Bounds on the magnetization curve of the spin-1/2 Heisenberg antiferromagnet on the stacked prismatic pentagonal lattice, J = (1, 1, 1, 1, 1)

Spins 1/2 sit on the infinite stacked prismatic pentagonal lattice (identical layers directly above each other). Its 3D cell has three sites (A, B1, B2), and B2(−1,0,0) is B2 shifted by (−1,0,0) cells. Each cell's eight bonds form five symmetry classes:
class 1, J₁ = 1: B1–B2, B1–B2(−1,0,0) (in a layer, making chains)
class 2, J₂ = 1: A–B1, A–B2(0,−1,0) (in a layer, making three-site paths)
class 3, J₃ = 1: A–A(1,0,0) (in a layer, making chains)
class 4, J₄ = 1: B1–B1(0,0,1), B2–B2(0,0,1) (between layers, making chains)
class 5, J₅ = 1: A–A(0,0,1) (between layers, making chains)
H = Σ J Sᵢ·Sⱼ − h Σ Sᶻᵢ counts each bond once, with ħ = 1. Bound the ground-state energy per site e at every h ≥ 0, and the field h* at which all spins become polarized.

Decimal bounds and ranges are rounded outwards (lower ends down, upper ends up). Gaps and the trial energy's size come from the rounded bounds.

Let c₁, c₂, c₃, c₄, c₅ be the mean of ⟨S·S⟩ over each class, and m that of ⟨Sᶻ⟩, which by site letter is m = (1/3)m(A) + (2/3)m(B). Then e = (2/3)c₁ + (2/3)c₂ + (1/3)c₃ + (2/3)c₄ + (1/3)c₅ − hm. A piece with total spin T has Tᶻ ≤ T, so any rising line under its levels, plotted against T, is an operator inequality in Tᶻ. Averaged over the piece's symmetry copies, it holds for these means in any state. S₁, S₂, … are a piece's spins as listed, and a sum of spins shares its letter with its quantum number.

The bond B1–B2 has levels −3/4, 1/4 at T = 0, 1, so c₁ ≥ max[−3/4, 2m(B) − 3/4].
The bond A–B1 likewise gives c₂ ≥ max[−3/4, m(A) + m(B) − 3/4].
The bond A–A(1,0,0) likewise gives c₃ ≥ max[−3/4, 2m(A) − 3/4].
The bond B1–B1(0,0,1) likewise gives c₄ ≥ max[−3/4, 2m(B) − 3/4].
The bond A–A(0,0,1) likewise gives c₅ ≥ max[−3/4, 2m(A) − 3/4].
(a) On the five-arm star {B1, A, B2, B1(0,0,1), B1(0,0,−1), B2(−1,0,0)}, K = S₂+…+S₆ and T = S₁+K give S₁·K = (1/2)T(T+1) − (1/2)K(K+1) − 3/8. Its lowest level for each T is −3/4, −5/4, −7/4, 5/4 at T = 0, 1, 2, 3, and Tᶻ averages to m(A) + 5m(B). So
  2c₁ + c₂ + 2c₄ ≥ max[−7/4, 3m(A) + 15m(B) − 31/4].
(b) On the six-arm star {A, B1, A(1,0,0), A(−1,0,0), A(0,0,1), A(0,0,−1), B2(0,−1,0)}, K = S₂+…+S₇ and T = S₁+K give S₁·K = (1/2)T(T+1) − (1/2)K(K+1) − 3/8. Its lowest level for each T is −1, −3/2, −2, 3/2 at T = 1/2, 3/2, 5/2, 7/2, and Tᶻ averages to 5m(A) + 2m(B). So
  2c₂ + 2c₃ + 2c₅ ≥ max[−2, (35/2)m(A) + 7m(B) − 43/4].
(c) On the square {B1, B2(0,0,1), B2, B1(0,0,1)} (opposite corners first), K = S₁+S₂, L = S₃+S₄ and T = K+L give K·L = (1/2)T(T+1) − (1/2)L(L+1) − (1/2)K(K+1). Its lowest level for each T is −2, −1, 1 at T = 0, 1, 2, and Tᶻ averages to 4m(B). So
  2c₁ + 2c₄ ≥ max[−2, 4m(B) − 2, 8m(B) − 3].

Minimizing e under these, with c₁ ≤ 1/4, c₂ ≤ 1/4, c₃ ≤ 1/4, c₄ ≤ 1/4, c₅ ≤ 1/4, |m(A)| ≤ 1/2 and |m(B)| ≤ 1/2, gives a broken line:
h | optimal c₁, c₂, c₃, c₄, c₅ | optimal m(A), m(B) | e ≥
0 to 8/3 | −1/4, −3/8, −5/16, −7/16, −5/16 | 7/32, 5/32 | −11/12 − (17/96)h
8/3 to 44/9 | −1/4, −3/10, −7/20, −1/4, −7/20 | 1/5, 1/4 | −23/30 − (7/30)h
44/9 to 6 | 1/4, −1/10, −9/20, 1/4, −9/20 | 3/20, 1/2 | −1/30 − (23/60)h
above 6 | 1/4, 1/4, 1/4, 1/4, 1/4 | 1/2, 1/2 | 2/3 − (1/2)h
As e is concave in h, and its slope is at least −1/2, only the corners need proof, each by a positive combination of the inequalities:
  h = 0: e = (1/3)(2c₁ + c₂ + 2c₄) + (1/3)(c₂ + c₃ + c₅) ≥ −7/12 − 1/3 = −11/12
  h = 8/3: e = (4/9)(c₂ − m(A) − m(B)) + (1/9)(c₃ − 2m(A)) + (1/9)(c₅ − 2m(A)) + (2/9)(c₂ + c₃ + c₅) + (2/3)(c₁ + c₄ − 2m(B)) ≥ −1/3 − 1/12 − 1/12 − 2/9 − 2/3 = −25/18
  h = 44/9: e = (2/3)(c₁ − 2m(B)) + (16/27)(c₂ − m(A) − m(B)) + (7/27)(c₃ − 2m(A)) + (2/3)(c₄ − 2m(B)) + (7/27)(c₅ − 2m(A)) + (2/27)(c₂ + c₃ + c₅) ≥ −1/2 − 4/9 − 7/36 − 1/2 − 7/36 − 2/27 = −103/54
  h = 6: e = (2/3)(−m(B)) + (2/3)(c₁ − 2m(B)) + (2/3)(c₂ − m(A) − m(B)) + (1/3)(c₃ − 2m(A)) + (2/3)(c₄ − 2m(B)) + (1/3)(c₅ − 2m(A)) ≥ −1/3 − 1/2 − 1/2 − 1/4 − 1/2 − 1/4 = −7/3

Trial states give upper bounds. In the cone state the spins have azimuth 0° at A, 180° at B1, 60° at B2, advancing by 120°, 240° and 180° per cell along the axes, and one polar angle θ. So e ≤ −(13/24) sin²θ + (2/3) cos²θ − (1/2)h cos θ, which is least at cos θ = (6/29)h, up to 1.
State 1 has all spins up: c₁ = 1/4, c₂ = 1/4, c₃ = 1/4, c₄ = 1/4, c₅ = 1/4 and m = 1/2, so e ≤ 2/3 − (1/2)h.

The pieces are added one at a time below. Gaps are relative to 0.541, the size of the trial energy at h = 0. The last column is what the inequalities allow once e is at most the trial energy, before that is rounded.
h | e ≥ from bonds | with (a) | with (b) | with (c) | e ≤ | gap | m over its saturated value
0 | −2.000 | −1.334 | −0.917 | −0.917 | −0.541 (cone) | 70% | ≤ 0.56
1 | −2.000 | −1.417 | −1.120 | −1.094 | −0.593 (cone) | 93% | ≤ 0.68
2 | −2.000 | −1.556 | −1.322 | −1.271 | −0.748 (cone) | 97% | ≤ 0.80
3 | −2.000 | −1.704 | −1.525 | −1.467 | −1.007 (cone) | 85% | 0.06 to 0.89
4 | −2.000 | −1.852 | −1.728 | −1.700 | −1.369 (cone) | 61% | 0.22 to 0.97
5 | −2.000 | −2.000 | −1.950 | −1.950 | −1.833 (state 1) | 22% | 0.38 to 1.00

Above h = 6 the lower bound equals the polarized state's energy, so h* ≤ 6. The cone is lower than that state up to h = 29/6. Small tilts εu, with u = 4, −1, −1 on A, B1, B2 and reversed with each step along the first or third axis, do better. As Σ(uᵢ − uⱼ)² is 4, 50, 64, 8 and 64 by class, they change a cell's energy by ε²/2 times hΣSᵢuᵢ² − ΣJSᵢSⱼ(uᵢ − uⱼ)² = 9h − 95/2, which is negative for h < 95/18. So 5.277 ≤ h* ≤ 6.000.